The ground-state spin of Mn₁₅ as a triangulated polyhedron with 15 vertices

Sites 1, 2, 3, 5, 8, 10, 12, 13, 15 are Mn²⁺ (s = 5/2); sites 4, 6, 7, 9, 11, 14 are Mn³⁺ (s = 2). H = Σ J Sᵢ·Sⱼ over 39 bonds (model values, cm⁻¹):
J = 20 on 4–14, 6–7, 9–11
J = 6 on 1–5, 2–8, 3–10, 5–13, 8–12, 10–15
J = 4 on the path 1–2–…–6, the path 7–8–…–15, 1–3, 1–4, 1–6, 2–6, 2–9, 3–9, 4–10, 5–7, 5–14, 6–8, 7–12, 7–13, 8–11, 10–14, 11–15, 12–15, 13–15
Without diagonalizing, which total spin from 1/2 to 69/2 has the least energy E(S)? M is the total Sᶻ.

Bounds are rounded outwards (lower ones down, upper ones up). Differences and the percentage come from the printed bounds.

Lieb–Mattis fails on the loop 1–2–3–1, with its 3 antiferromagnetic bonds. A best collinear state turns 2, 4, 6, 9, 10, 12, 13 down and frustrates 13 bonds, for an energy −1095 + 2×287.5 = −520 and |M| = 5/2. A matrix-product state certifies E(1/2) ≤ −732.09. Any sector with a lower bound above that is out.

Split H − 39M into solvable pieces and their symmetry images, whose minima add up to a lower bound. S(A) sums the spins on the sites A, and a ⊗ b → c gives the sizes of two spins and of their sum. M′ is a piece's own M:
  18 S₄·S₁₄ − 14.5M′ is least at 2 ⊗ 2 → 0: 18×(−6) − 14.5×0 = −108; likewise S₆·S₇ and S₉·S₁₁
  1.5 S(1,2,3)² − 14M′ is least at spin 9/2: 1.5×24.75 − 14×(9/2) = −25.875; likewise S(12,13,15)²
  0.5 S(1,2,6)² − 3.5M′ is least at spin 3: 0.5×12 − 3.5×3 = −4.5; likewise S(1,3,4)², S(2,3,9)², S(7,12,13)², S(11,12,15)² and S(13,14,15)²
  1.5 S(1,4,5)² − 9M′ is least at spin 2: 1.5×6 − 9×2 = −9 [12 images]
  0.5 S(4,5,14)² − 1.5M′ is least at spin 1/2: 0.5×0.75 − 1.5×(1/2) = −0.375; likewise S(4,10,14)², S(5,6,7)², S(6,7,8)², S(8,9,11)² and S(9,10,11)²
Bonds in several pieces get their full J: 3 + 1 = 4 on 1–2, 1–4, 4–5; 2×3 = 6 on 1–5; 18 + 2×1 = 20 on 4–14 (and bonds equivalent by symmetry). The pieces' fields total 14 + 2×9 + 2×3.5 = 39 on 1, 2, 3, 12, 13, 15; 14.5 + 2×9 + 3.5 + 2×1.5 = 39 on 4, 6, 7, 9, 11, 14; 4×9 + 2×1.5 = 39 on 5, 8, 10. Subtract the squares' s(s+1) terms, 634.5. The sum is −3×108 − 2×25.875 − 6×4.5 − 12×9 − 6×0.375 − 634.5 = −1147.5, so at M = S, E(S) ≥ −1147.5 + 39S. That reaches −732.09 at S ≈ 10.65, and excludes S ≥ 23/2.

A moment bound minimizes ⟨H⟩ requiring only ⟨O†O⟩ ≥ 0 for spin polynomials O of a given degree, and that S² acts as S(S+1) in the moments used. Optimality adds two facts about a sector's lowest state: ⟨[H, Sᵢ·Sⱼ×Sₖ]⟩ = 0, and ⟨[O, [H, O]]⟩ ≥ 0 for O = Σ c Sᵢ·Sⱼ. Certified bounds on E(S) (costs are for S = 1/2), with a dash where one wasn't run:
S | multiplets | degree 1 (15 moments, <0.1 s) ≥ | degree 2 (547, 1 s) ≥ | + optimality (547, 2 s) ≥ | trial ≤
1/2 | 2.5×10⁸ | −842.36 | −741.54 | −739.71 | −732.09
3/2 | 4.8×10⁸ | −838.54 | −737.68 | −735.85 | −727.25
5/2 | 6.7×10⁸ | −832.19 | −731.20 | – | –
7/2 | 8.2×10⁸ | −823.29 | −722.09 | – | –
9/2 | 9.2×10⁸ | −811.85 | −710.33 | – | –
11/2 | 9.7×10⁸ | −797.87 | −695.93 | – | –
13/2 | 9.6×10⁸ | −781.34 | −678.88 | – | –
15/2 | 9.1×10⁸ | −762.27 | −659.16 | – | –
17/2 | 8.3×10⁸ | −740.65 | −636.78 | – | –
19/2 | 7.3×10⁸ | −716.49 | – | – | –
21/2 | 6.2×10⁸ | −689.78 | – | – | –
The spins not listed are already excluded.

Degree 1 removes S = 19/2 and 21/2; degree 2 removes S = 5/2 to 17/2; optimality removes none. E(1/2) is enclosed to 7.62 cm⁻¹ (1.0% of 732.09). The bounds don't decide between S = 1/2 and 3/2. The trial energy for S = 3/2 is 4.84 cm⁻¹ above that for 1/2, and E(3/2) is enclosed to 8.6. The collinear 5/2 is ruled out.

Uncertified, symmetrized ⟨Sᵢ·Sⱼ⟩ at S = 1/2 in the last relaxation (trial state in brackets), for one bond of each symmetry class: −3.32 (−3.27) on 1–2, −1.10 (−0.90) on 1–4, −7.18 (−7.17) on 1–5, −0.03 (−0.09) on 4–5, −5.79 (−5.80) on 4–14.